Ground-state bootstrap of a Kerr oscillator and one linear mode with one-photon driving

Bosonic modes a and b have, with no cut-off on the number of quanta,
  H = a†²a² − a†a − (a† + a) + b†b − 0.5(a†b + b†a).
Bound its lowest eigenvalue E₀ on both sides.

Bounds, including derived ones, are rounded outwards (lower ones down, upper ones up). Widths and growth factors come from the printed numbers.

Means are taken in a ground state, averaged over complex conjugation, so they are real. The equations of motion are
  [a, H] = 2a†a² − a − 0.5b − 1
  [b, H] = −0.5a + b
Stationarity, ⟨[O, H]⟩ = 0, gives
  O = a: 2⟨a†a²⟩ − ⟨a⟩ − 0.5⟨b⟩ − 1 = 0
  O = b: −0.5⟨a⟩ + ⟨b⟩ = 0
  O = a²: 4⟨a†a³⟩ − ⟨ab⟩ − 2⟨a⟩ = 0
  O = a†b: −2⟨a†b†a²⟩ − 0.5⟨a†a⟩ + 2⟨b†a⟩ + 0.5⟨b†b⟩ + ⟨b⟩ = 0
  O = ab: 2⟨a†a²b⟩ − 0.5⟨a²⟩ − 0.5⟨b²⟩ − ⟨b⟩ = 0
No operator lowers the ground energy, so ⟨O†[H, O]⟩ ≥ 0:
  O = a: −2⟨a†²a²⟩ + ⟨a†a⟩ + 0.5⟨b†a⟩ + ⟨a⟩ ≥ 0
  O = a†: 2⟨a†²a²⟩ + 3⟨a†a⟩ − 0.5⟨b†a⟩ − ⟨a⟩ − 1 ≥ 0
  O = b: 0.5⟨b†a⟩ − ⟨b†b⟩ ≥ 0
  O = b†: −0.5⟨b†a⟩ + ⟨b†b⟩ + 1 ≥ 0
  O = a†a: 0.5⟨b†a⟩ + ⟨a⟩ ≥ 0
  O = a†b: 2⟨a†²b†a²b⟩ + 0.5⟨a†b†a²⟩ + 2⟨a†b†ab⟩ − 0.5⟨b†²ab⟩ − ⟨b†ab⟩ + 0.5⟨b†a⟩ − 2⟨b†b⟩ ≥ 0

For a short certificate, H equals −2.87 + v†Gv, where the positive pivots of G's Gaussian elimination show that it is a sum of squares:
  v = (b, a†a, b†, a, a†, 1), G = [0.98288, −0.1167, 0, −0.461, −0.0615, 0.1972; −0.1167, 1, 0.1167, 0.4008, −0.4008, −1.408; 0, 0.1167, 0.01712, 0.0615, −0.039, −0.1972; −0.461, 0.4008, 0.0615, 0.59, 0, −0.9769; −0.0615, −0.4008, −0.039, 0, 0.226, 0.3777; 0.1972, −1.408, −0.1972, −0.9769, 0.3777, 2.62688], pivots ≈ 0.98, 0.99, 0.0033, 0.12, 0.0014, 0.0096
So E₀ ≥ −2.87.

By themselves, squares O†O with O above weight 2 add nothing, since their leading terms can't cancel. They count in the rows that impose both ⟨O†O⟩ ≥ 0 and ⟨O†[H, O]⟩ ≥ 0. The weights are 1 for a and 2 for b. The table has the least and greatest ⟨H⟩ that the constraints allow, for all O up to a weight, from exactly checked semidefinite duals. The width between them is relative to 0.499, the best upper bound's gain over the best coherent state, whose energy is about −2.263.

constraints | free moments | lower | upper | width | seconds
squares only | 16 | −2.780 | none | — | 0.02
both, weight 2 | 14 | −2.780 | −2.166 | 1.2 | 0.04
both, weight 3 | 33 | −2.7651 | −2.751 | 0.028 | 0.3
both, weight 4 | 60 | −2.762408067 | −2.762408053 | 2.8×10⁻⁸ | 0.7

A trial state with 30 oscillator states a mode gives E₀ ≤ −2.762408066. With constraints left out at weight 3, each bound's distance from the opposite end of the best interval, [−2.762408067, −2.762408066], grows by the factor in brackets:

restriction | lower | upper
O above weight 2 only annihilates | −2.778 (×5.8) | −2.589 (×15)
O above weight 2 has at most one creation operator | −2.7677 (×2.0) | −2.733 (×2.6)
no O above weight 2 mixes modes | −2.7651 (×1.0) | −2.751 (×1.0)
⟨O†[H, O]⟩ ≥ 0 only to weight 2, stationarity kept | −2.7658 (×1.3) | −2.742 (×1.8)
⟨O†O⟩ only to weight 2 | −2.775 (×4.7) | −2.638 (×11)

With ⟨H⟩ at most the trial state's energy, the constraints bound other means, beside uncertified values.

mean of | certified at weight 3 | an optimum with squares only
a†a | [1.3934, 1.4007] | 1.41
b†b | [0.2917, 0.2962] | 0.31
a†²a² | [1.082, 1.094] | 1.07
a† + a | [2.1300, 2.1391] | 2.12
a†² + a² | [1.5250, 1.5340] | 1.49
a†b + b†a | [1.220, 1.234] | 1.27
a†b† + ab | [1.002, 1.020] | 1.05

The best coherent state, rounded to a = 1 and b = 0.5, gives E₀ ≤ −2.250. On the Fock states |0, 0⟩, |1, 0⟩, |1, 1⟩, |2, 0⟩, |2, 1⟩,
  H = [0, −1, 0, 0, 0; −1, −1, 0, −√2, 0; 0, 0, 0, −0.5√2, −√2; 0, −√2, −0.5√2, 0, 0; 0, 0, −√2, 0, 1],
and the vector (0.42, 1, 0.27, 0.67, 0.11) gives E₀ ≤ −2.37. The ratio ⟨a†²a²⟩/⟨a†a⟩² is in [0.551, 0.564], so the number distribution is narrower than Poisson's. The variance of a + a† is in [0.736, 0.799], below the vacuum's 1.